Temple and Schur bounds for V₄ as a square with coupled diagonals

All 4 sites are V⁴⁺ (s = 1/2). H = Σ J Sᵢ·Sⱼ over 6 bonds (model values, cm⁻¹):
J = 250 on 1–4
J = 230 on 2–4
J = 200 on 1–3, 2–3, 3–4
J = 20 on 1–2
Bound E(S), the lowest energy of total spin S, and find the ground state's spin.

Bounds are rounded outwards (lower ones down, upper ones up), and the terms of Schur's sum are rounded up. Errors and differences come from the printed numbers.

With S(…) summing spins, H is H₀ = 20 S₁·S₂ + 230 S(1,2)·S₄ + 200 S(1,2,4)·S₃ plus V = 20 S₁·S₄. If S(1,2) and S(1,2,4) have spins a and b, H₀ has Kambe's levels ε = −105 a(a+1) + 15 b(b+1) + 100 S(S+1) − 176.25. Also 20 S₁·S₄ ≥ −20×(1/2)×(1/2 + 1) = −15.

By Weyl, a sector's nth level is at least its nth ε − 15; ρ is this bound for n = 2. Its first Kambe state has ⟨H⟩ = η ≥ E, where each bond of V adds J × projection factors × the dot product of the groups it joins. V's squared elements w to other states follow from 6j symbols, and only nonzero ones are listed. Temple gives E ≥ η − Σw/(ρ − η) if η < ρ. The Schur complement gives E ≥ L if L < ρ and Σ w/(ε − 15 − L) ≤ η − L.

S = 1, 3 multiplets: (a, b) = (1, 1/2) at ε = −175, (1, 3/2) at −130, (0, 1/2) at 35.
  η = −175 + 20×(1/2)×(−1) = −185, and ρ = −145.
  To (0, 1/2) at 35: w = 20²×3/16 = 75
  Temple: E ≥ −185 − 75/40 ≥ −186.875.
  Schur: L = −185.366 works, as 75/205.366 ≤ 0.3653 ≤ 0.366.

S = 0, 2 multiplets: (a, b) = (1, 1/2) at ε = −375, (0, 1/2) at −165.
  η = −375 + 20×(1/2)×(−1) = −385, and ρ = −180.
  To (0, 1/2) at −165: w = 20²×3/16 = 75
  Temple: E ≥ −385 − 75/205 ≥ −385.366.
  Schur: L = −385.366 works, as 75/205.366 ≤ 0.3653 ≤ 0.366.

Diagonalization certifies −185.3404 ≤ E(1) ≤ −185.3403. Errors from that upper end, relative to η − E ≈ −185 + 185.3403 = 0.3403, with Schur and Ritz keeping the lowest Kambe states exactly:
  Weyl: ≥ −190 (1369%)
  Temple: ≥ −186.875 (451%)
  1 to 2 states: ≥ −185.366 (7.6%), ≤ −185 (100%)
Second-order perturbation theory, −185 − 75/210 ≈ −185.357, is too low by 4.9% of η − E.

For other spins Weyl gives E(2) ≥ 255 from (1, 3/2). So S = 0 is lowest, by between −185.3404 + 385 = 199.6596 and −185.3403 + 385.366 = 200.0257 cm⁻¹.